Casimir inequalities for the spin-½ Heisenberg cross-coupled ladder

Each cell n ∈ ℤ has spins aₙ and bₙ of length ½ (ħ = 1), and

H = Σₙ [2 (aₙ·aₙ₊₁ + bₙ·bₙ₊₁ + aₙ·bₙ) − 3 (aₙ·bₙ₊₁ + bₙ·aₙ₊₁)].

Bound the ground-state energy per cell, e, in exact rationals by adding angular momenta.

Bounds and percentage ranges are rounded outwards (lower ends down, upper ends up). The gap and percentages come from the printed bounds.

Averaged over n, let x = ⟨aₙ·aₙ₊₁ + bₙ·bₙ₊₁⟩/2, y = ⟨aₙ·bₙ⟩ and z = ⟨aₙ·bₙ₊₁ + bₙ·aₙ₊₁⟩/2, so that e = 4x + 2y − 6z. A block here is two groups of spins, with one coupling inside each and one between them. The pairs in a group of total length A add up to [A(A + 1) − Σs(s + 1)]/2, and groups of lengths A ≥ B have a scalar product in [−B(A + 1), AB]. A block's lowest level, averaged over its images under the lattice's symmetries, is a linear inequality on the means, and a linear program combines these.

Single bonds give x ≥ −3/4, y ≥ −3/4 and z ≤ 1/4, so e ≥ −3 − 3/2 − 3/2 = −6.

Blocks of three spins:
- a₂·(a₁ + a₃) ≥ −½×(1 + 1), so x ≥ −1/2 (the last optimum had −3/4).
- a₁·(b₁ + a₂) ≥ −½×(1 + 1), so x + y ≥ −1 (was −3/2).
Then e = 2x + 2(x + y) − 6z ≥ −1 − 2 − 3/2 = −9/2 = −4.5. An optimal point is x = −1/2, y = −1/2, z = 1/4.

Blocks of four spins:
- a₂·(a₁ + b₂ + a₃) ≥ −½×(3/2 + 1), so 2x + y ≥ −5/4 (was −3/2).
Then e = 2(2x + y) − 6z ≥ −5/2 − 3/2 = −4. An optimal point is x = −1/4, y = −3/4, z = 1/4. Such blocks of five or six gain nothing in x, y and z alone.

All two-group blocks of up to six among seven consecutive spins (ordered a₁, b₁, a₂, …), with 7 unknowns, stay at −4.

From above, take products of blocks in which two groups at full length are coupled to their least total spin. The projection theorem gives the moments, and a bond between blocks has their product. Periods of 1, 2, 3 and 4 cells were searched.
- Single spins, repeated every two cells: point a₁, b₂ up and b₁, a₂ down. Then x = −1/4, y = −1/4 and z = 1/4, so e ≤ −3.
- Pairs: nothing lower was found.
- Up to four spins: nothing lower was found.

Numerically, weighted clusters of 13 spins certify e ≥ −3.700 (8 s for the best cluster tried), and a matrix-product state of bond dimension 32 certifies e ≤ −3.650 (0.5 s). The gap between the rational bounds −4 and −3 is 1.00, about 27% of |e| ≈ 3.650. By the numerical bounds, the rational lower bound's own error is 30 to 35% of that gap.

The matrix-product state has x = −0.3560, y = −0.4215 and z = 0.2306 (uncertified). Its excess over −4 is the sum of each inequality's slack times its multiplier:

inequality | slack | multiplier | product
2x + y ≥ −5/4 | 0.1165 | 2 | 0.2330
z ≤ 1/4 | 0.0194 | 6 | 0.1164

These products, from the rounded means, add up to 0.3494.